Effective mass along ∇x from the ground state's density, in a hexagonal lattice with space group P6/mmm

In the infinite continuum, H = −∇² + (∇²√ρ)/√ρ has ground state √ρ, where

ρ = 1 − 0.1 C₁ − 0.2 C₂
C₁ = cos x + cos y + cos(x − y)
C₂ = [cos x + cos y + cos(x − y)] cos z

The coordinates are the phases of the reciprocal basis vectors, in which ∇² = ∂x² + ∂x∂y + ∂y² + 0.25∂z². For small k along ∇x the lowest band is φ|k|². Bound φ = m/m*, which is also a mean-field condensate's superfluid fraction at this density.

Bounds are rounded outwards (lower ones down, upper ones up). Percentages come from the printed numbers.

For periodic u, the state √ρ exp(iκ(x + u)) has energy κ²J, where J = ⟨ρ|∇(x + u)|²⟩ is a mean over the cell. The best u is exact to order κ², so φ = min J. Subdivision and a term-by-term estimate prove 0.1 ≤ ρ ≤ 1.46, so φ ≥ 0.1. By Cauchy–Schwarz, any conserved current also gives a lower bound. A uniform one gives φ ≥ 1/⟨1/ρ⟩ ≥ 0.91. At fixed x, ρ averages to 1 − 0.1 cos x, so the best u(x) gives the harmonic mean of that, φ ≤ 0.995.

Any u has a residual r = ∇·ρ∇(x + u), and correcting it would lower J by exactly ⟨r (−∇·ρ∇)⁻¹ r⟩. Replacing ρ there by its extremes puts the minimum between J − R/0.1 and J − R/1.46, where R = ⟨r (−∇²)⁻¹ r⟩. These 15 waves are needed, with −∇²f = tf:

wave | t | mean square
f₁ = sin x | 1 | 1/2
f₂ = sin y + sin(x − y) | 1 | 1
f₃ = sin x cos z | 1.25 | 1/4
f₄ = sin y cos z + sin(x − y) cos z | 1.25 | 1/2
f₅ = sin x cos 2z | 2 | 1/4
f₆ = sin y cos 2z + sin(x − y) cos 2z | 2 | 1/2
f₇ = sin(2x − y) + sin(x + y) | 3 | 1
f₈ = sin(2x − y) cos z + sin(x + y) cos z | 3.25 | 1/2
f₉ = sin 2x | 4 | 1/2
f₁₀ = sin(2x − y) cos 2z + sin(x + y) cos 2z | 4 | 1/2
f₁₁ = sin 2y + sin(2x − 2y) | 4 | 1
f₁₂ = sin 2x cos z | 4.25 | 1/4
f₁₃ = sin 2y cos z + sin(2x − 2y) cos z | 4.25 | 1/2
f₁₄ = sin 2x cos 2z | 5 | 1/4
f₁₅ = sin 2y cos 2z + sin(2x − 2y) cos 2z | 5 | 1/2

∇x·∇C₁ = −f₁ − 0.5 f₂ and ∇x·∇C₂ = −f₃ − 0.5 f₄. So u = 0 has r = 0.1 f₁ + 0.05 f₂ + 0.2 f₃ + 0.1 f₄ and R = 0.1²×(1/2)/1 + 0.05²×1/1 + 0.2²×(1/4)/1.25 + 0.1²×(1/2)/1.25 ≈ 0.01950, giving 0.805 ≤ φ ≤ 0.987, which gains nothing from below. Next vary u in f₁, f₂, f₃ and f₄.

−∇·(C₁∇f₁) = (1/4) f₂ + (3/4) f₇ + f₉
−∇·(C₂∇f₁) = (1/4) f₄ + (3/4) f₈ + f₁₂
−∇·(C₁∇f₂) = (1/2) f₁ − (1/4) f₂ + (3/4) f₇ + f₁₁
−∇·(C₂∇f₂) = (1/2) f₃ − (1/4) f₄ + (3/4) f₈ + f₁₃
−∇·(C₁∇f₃) = (3/8) f₄ + (7/8) f₈ + (9/8) f₁₂
−∇·(C₂∇f₃) = (1/8) f₂ + (1/4) f₆ + (3/8) f₇ + (1/2) f₉ + (1/2) f₁₀ + (5/8) f₁₄
−∇·(C₁∇f₄) = (3/4) f₃ − (3/8) f₄ + (7/8) f₈ + (9/8) f₁₃
−∇·(C₂∇f₄) = (1/4) f₁ − (1/8) f₂ + (1/2) f₅ − (1/4) f₆ + (3/8) f₇ + (1/2) f₁₀ + (1/2) f₁₁ + (5/8) f₁₅

With coefficients c₁, c₂, c₃ and c₄, J = 1 − 0.1 c₁ − 0.1 c₂ − 0.1 c₃ − 0.1 c₄ + 0.5 c₁² − 0.05 c₁c₂ − 0.05 c₁c₄ + 1.025 c₂² − 0.05 c₂c₃ + 0.05 c₂c₄ + 0.3125 c₃² − 0.0375 c₃c₄ + 0.64375 c₄². Near its minimum, u = 0.11 f₁ + 0.05 f₂ + 0.17 f₃ + 0.08 f₄ has J ≈ 0.9793 and
r = −0.0035 f₁ + 0.00375 f₂ − 0.0015 f₃ + 0.006375 f₄ + 0.008 f₅ + 0.0045 f₆ + 0.03075 f₇ + 0.045875 f₈ + 0.028 f₉ + 0.025 f₁₀ + 0.013 f₁₁ + 0.041125 f₁₂ + 0.019 f₁₃ + 0.02125 f₁₄ + 0.01 f₁₅.
Then R ≈ 0.00108 (its largest parts being 30% from f₈, 29% from f₇ and 9.2% from f₁₂), so 0.968 ≤ φ ≤ 0.979. The best u has the symmetry of ∇x·∇ρ, and all such waves up to a cutoff give:

symmetrized waves in u | J ≤ | φ ≥ | φ ≤ | width/(1 − φ) | time
4 with t ≤ 1.25 | 0.9793 | 0.9686 | 0.9786 | 45% | 1 ms
10 with t ≤ 3.25 | 0.9786 | 0.9718 | 0.9782 | 29% | 1 ms
22 with t ≤ 6.25 | 0.9779 | 0.9764 | 0.9778 | 6.2% | 6 ms
50 with t ≤ 10.25 | 0.97763 | 0.97737 | 0.97761 | 1.1% | 2 ms
119 with t ≤ 19.25 | 0.977579 | 0.977537 | 0.977577 | 0.18% | 7 ms
262 with t ≤ 33.25 | 0.9775712 | 0.9775672 | 0.9775709 | 0.016% | 15 ms
581 with t ≤ 58 | 0.97757030 | 0.97757002 | 0.97757028 | 0.0012% | 33 ms

So 1.02294435 ≤ m*/m ≤ 1.02294463. Second order in ρ − 1 gives 1 − 0.01950, which is provably too high, by about 13% of 1 − φ. Along ∇z, φ lies in [0.9932, 0.9933], so that direction is lighter.

Changing the modulation gives:

ρ | second order | certified φ
1 − 0.05 C₁ − 0.1 C₂ | 0.9951 | [0.9949, 0.9950]
1 + 0.05 C₁ + 0.1 C₂ | 0.9951 | [0.9952, 0.9953]
1 − 0.2 C₂ | 0.9880 | [0.9876, 0.9877]
1 − 0.1 C₁ | 0.9925 | [0.9922, 0.9923]